Two strictly correlated electrons in a Gaussian cloud with a dome-shaped core

In continuous three-dimensional space, two electrons have a density ρ that is the sum of a part ∝ (1 − r²/4)^(3/2) for r < 2, holding 1, and a part ∝ exp(−r²/4), holding 1. Pairs at distance d repel with w = exp(−d/2)/d. V is the least mean repulsion of any plan, a joint distribution of the two positions with density ρ.

Bounds on the repulsion are rounded outwards (lower ones down, upper ones up). Gaps come from the printed numbers.

The distance is at most r₁ + r₂, with equality on opposite sides of the centre. Its mean is therefore at most ∫rρ ≈ 1·1.164 + 1·2.257 = 3.421, and as w is falling and convex, V ≥ w(∫rρ) ≥ 0.0528. Convexity also makes it best to match small radii with large ones, since swapping partners brings two distances closer together whenever one pair has both larger radii. With N(r) the mean number within r, the optimal plan has N(r₁) = t and N(r₂) = 2 − t, for t uniform in (0, 1). The two radii meet at r = 1.49.

To bound its energy, cut t into K equal slices. Since w is convex, a pair's mean repulsion in a slice is at least w at its mean distance (Jensen), and at most the chord of w there, drawn across all distances that the positions' ranges allow (w at the least, if they are unbounded). For K = 5, with the chords from unrounded radii:
t | inner radius | outer radius | mean distance | repulsion ≥ | ≤
0 to 0.2 | 0 to 0.759 | 3.05 to ∞ | 0.561 + 3.68 | 0.0282 | 0.0716
0.2 to 0.4 | 0.759 to 0.986 | 2.43 to 3.05 | 0.8793 + 2.717 | 0.0460 | 0.0489
0.4 to 0.6 | 0.986 to 1.16 | 1.94 to 2.43 | 1.077 + 2.177 | 0.0603 | 0.0630
0.6 to 0.8 | 1.16 to 1.33 | 1.67 to 1.94 | 1.246 + 1.787 | 0.0723 | 0.0738
0.8 to 1 | 1.33 to 1.49 | 1.49 to 1.67 | 1.41 + 1.57 | 0.0756 | 0.0766

Averaging over the slices, with the last upper bound standing for V in gap/V:
K | V ≥ | V ≤ | gap/V | time
1 | 0.0528 | 0.3198 | 470% | <0.01 s
2 | 0.0556 | 0.1176 | 109% | <0.01 s
5 | 0.05648 | 0.06678 | 18% | 0.01 s
20 | 0.05681 | 0.05778 | 1.7% | 0.04 s
100 | 0.056849 | 0.056928 | 0.14% | 0.2 s
500 | 0.0568527 | 0.0568602 | 0.013% | 0.9 s

The dual certificate is the Kantorovich potential u, with u′(r) = w′(r + f), where f is the partner's radius, and u(∞) = 0. Then u(r₁) + u(r₂) − w(d) is greatest on the plan, where it equals 0.1725, so V = ∫ρu − 0.1725. Uncertified values:
r | N(r) | f | w(r + f) | u(r) | u(f)
0.27 | 0.010 | 4.76 | 0.0161 | 0.1707 | 0.0178
0.47 | 0.051 | 3.94 | 0.0250 | 0.1678 | 0.0297
0.68 | 0.147 | 3.2732 | 0.0350 | 0.1631 | 0.0444
0.88 | 0.298 | 2.714 | 0.0461 | 0.1569 | 0.0617
1 | 0.414 | 2.39 | 0.0542 | 0.1522 | 0.0744
1.2 | 0.643 | 1.86 | 0.0708 | 0.1421 | 0.1012
1.3 | 0.768 | 1.701 | 0.0743 | 0.1360 | 0.1107
1.4 | 0.893 | 1.579 | 0.0757 | 0.1298 | 0.1184
1.5 | 1.016 | 1.474 | 0.0760 | 0.1234 | 0.1251
1.8 | 1.315 | 1.234 | 0.0723 | 0.1047 | 0.1401
2.4 | 1.590 | 0.996 | 0.0539 | 0.0740 | 0.1524
3.3 | 1.858 | 0.671 | 0.0346 | 0.0437 | 0.1634